The best order of 8 unequal line charges on a ring

8 classical particles move on a circle of radius 1: 2 of kind A (charge q = 1), 3 of kind B (charge q = 2), 1 of kind C (charge q = 4), 1 of kind D (charge q = 6) and 1 of kind E (charge q = 9). A pair at chord distance r adds −qq′ ln r. Find the order in the ground state, and enclose its energy E₀.

Bounds, including the cost of other orders, are rounded outwards (lower ones down, upper ones up), and the closest rival's energy down and its slack up. Percentages come from the printed bounds.

Clusters first. Each pair is best off diametrically opposite, which gives AA 1 × (−0.6931), AB 6 × (−1.3863), AC 2 × (−2.7726), AD 2 × (−4.1589), AE 2 × (−6.2383), BB 3 × (−2.7726), BC 3 × (−5.5452), BD 3 × (−8.3178), BE 3 × (−12.4766), CD 1 × (−16.6355), CE 1 × (−24.9533), DE 1 × (−37.4299). So E₀ ≥ −201.71. The sum of a triple's three such pair energies has the minimum (certified as below) AAB −2.807 (×3), AAC −5.306 (×1), AAD −7.903 (×1), AAE −11.878 (×1), ABB −4.499 (×6), ABC −8.163 (×6), ABD −11.994 (×6), ABE −17.882 (×6), ACD −20.618 (×2), ACE −30.378 (×2), ADE −43.220 (×2), BBB −6.592 (×1), BBC −11.229 (×3), BBD −16.152 (×3), BBE −23.796 (×3), BCD −25.202 (×3), BCE −36.441 (×3), BDE −49.707 (×3), CDE −64.091 (×1). Each pair lies in 6 triples, and dividing the total by 6 gives E₀ ≥ −172.58. The 70 clusters of 4, divided by 15, give −152.65. The 56 clusters of 5, divided by 20, give −137.60.

In a fixed cyclic order a pair's angle θ stays between 0 and 2π, and with r = 2 sin(θ/2) its energy has a second derivative of at least (1/4)qq′. Under shifts δ with Σqδ = 0, the pairs' Taylor terms ½ × (1/4)qq′(δ − δ′)² add up to (27/8)Σqδ², as Σq = 27. So trial angles with net torques G (per radian) bound their whole order by E ≥ E_trial − Σ (2/27)G²/q. Take ABCBDBAE at 0, 25.3, 67.5, 110, 162.7, 215.9, 241.8, 301.1 degrees. For each later particle, a row gives the distance, the pair energy and the torque on that particle, each calculated from the angles.
A₁ | 0.438, 1.65112, 4.455 | 1.111, −0.421548, 2.993 | 1.638, −0.987323, 0.7 | 1.977, −4.090245, 0.456 | 1.903, −1.286497, −0.324 | 1.716, −0.540072, −0.299 | 0.983, 0.151316, −7.97
B₂ | 0.72, 2.628103, 10.366 | 1.347, −1.192456, 2.194 | 1.863, −7.46872, 2.339 | 1.991, −2.755451, −0.186 | 1.899, −1.283074, −0.33 | 1.341, −5.279511, −9.96
C₃ | 0.725, 2.574037, 10.286 | 1.477, −9.358861, 10.958 | 1.924, −5.237063, 1.132 | 1.998, −2.767638, 0.1 | 1.785, −20.862524, −9.092
B₄ | 0.888, 1.429366, 12.113 | 1.596, −1.870553, 1.51 | 1.826, −1.203892, 0.447 | 1.991, −12.39207, −0.875
D₅ | 0.896, 1.324233, 11.982 | 1.274, −1.450627, 3.633 | 1.87, −33.790606, 10.256
B₆ | 0.448, 1.605025, 4.349 | 1.354, −5.451839, 9.787
A₇ | 0.989, 0.095901, 7.905
particle | G | slack
A₁ | −0.011 | 9.0×10⁻⁶
B₂ | 0.032 | 3.8×10⁻⁵
C₃ | −0.025 | 1.2×10⁻⁵
B₄ | −0.015 | 8.3×10⁻⁶
D₅ | −0.005 | 3.1×10⁻⁷
B₆ | −0.022 | 1.8×10⁻⁵
A₇ | −0.005 | 1.9×10⁻⁶
E₈ | 0.051 | 2.1×10⁻⁵
The rows' pair energies sum to −5.523249 − 15.351109 − 35.652049 − 14.037149 − 33.917 − 3.846814 + 0.095901. The minimum for ABCBDBAE is therefore in [−108.23158, −108.23146].

trial for ABCBDBAE | lower | upper | gap/(Σ_pairs qq′)
equal spacing | −114.7 | −105.4 | 3.2%
equilibrium rounded to 5° | −108.45 | −108.07 | 0.13%
equilibrium rounded to 1° | −108.2364 | −108.2275 | 0.0031%
equilibrium rounded to 0.1° | −108.23158 | −108.23146 | 4.1×10⁻⁵%
Here Σ_pairs qq′ = 291. Measured from the final upper bound, the cluster bounds leave 32%, 22%, 15% and 10%.

The closest rival, ABCADBBE, taken at 0, 25.4, 67.6, 103.4, 148.7, 201.5, 233.6, 301.1, has the torques 0.0047, −0.0239, 0.0159, 0.0013, 0.0145, −0.0226, −0.0104, 0.0205, so it can't go below its energy less its slack, −108.230545 − 0.000057 = −108.230602. Certifying all 210 orders (up to rotation and reflection) at their equilibria, in interval arithmetic, took 0.4 s. The table has the lowest 14 and the highest two.
rank | order | spacings, each to the nearest degree | E, at least
1 | ABCBDBAE | 25, 42, 42, 53, 53, 26, 59, 59 | −108.2315116
2 | ABCADBBE | 25, 42, 36, 45, 53, 32, 68, 59 | −108.230564
3 | ABBDBCAE | 25, 31, 52, 53, 43, 37, 60, 59 | −108.2167
4 | ABBDACBE | 25, 31, 52, 45, 36, 44, 68, 59 | −108.2154
5 | ABCBDABE | 25, 42, 42, 53, 45, 26, 68, 59 | −108.2137
6 | ABADBCBE | 25, 25, 45, 53, 43, 44, 68, 59 | −108.2126
7 | ABDACBBE | 26, 53, 45, 36, 42, 31, 67, 59 | −108.2114
8 | AACBDBBE | 19, 35, 43, 53, 53, 32, 68, 59 | −108.2108
9 | ABDBCABE | 26, 53, 53, 42, 35, 25, 67, 59 | −108.1971
10 | ABEBBDAC | 25, 67, 68, 32, 53, 45, 36, 35 | −108.1966
11 | ABEBBCAD | 26, 68, 67, 31, 42, 36, 45, 45 | −108.1934
12 | ABBEACBD | 24, 31, 67, 60, 37, 43, 53, 44 | −108.1925
13 | ABBEBCAD | 24, 31, 67, 68, 44, 36, 45, 44 | −108.1912
14 | ABCAEBBD | 24, 42, 37, 60, 68, 32, 53, 44 | −108.1888
209 | AABBCEDB | 16, 22, 29, 42, 82, 95, 52, 23 | −107.424
210 | AABBDECB | 16, 22, 30, 52, 95, 82, 41, 22 | −107.418
The first equilibrium's energy is at most −108.2315115. So −108.2315116 ≤ E₀ ≤ −108.2315115, and the ground state is ABCBDBAE. Any inequivalent order costs at least 0.00094 more, about 0.00032% of Σ_pairs qq′.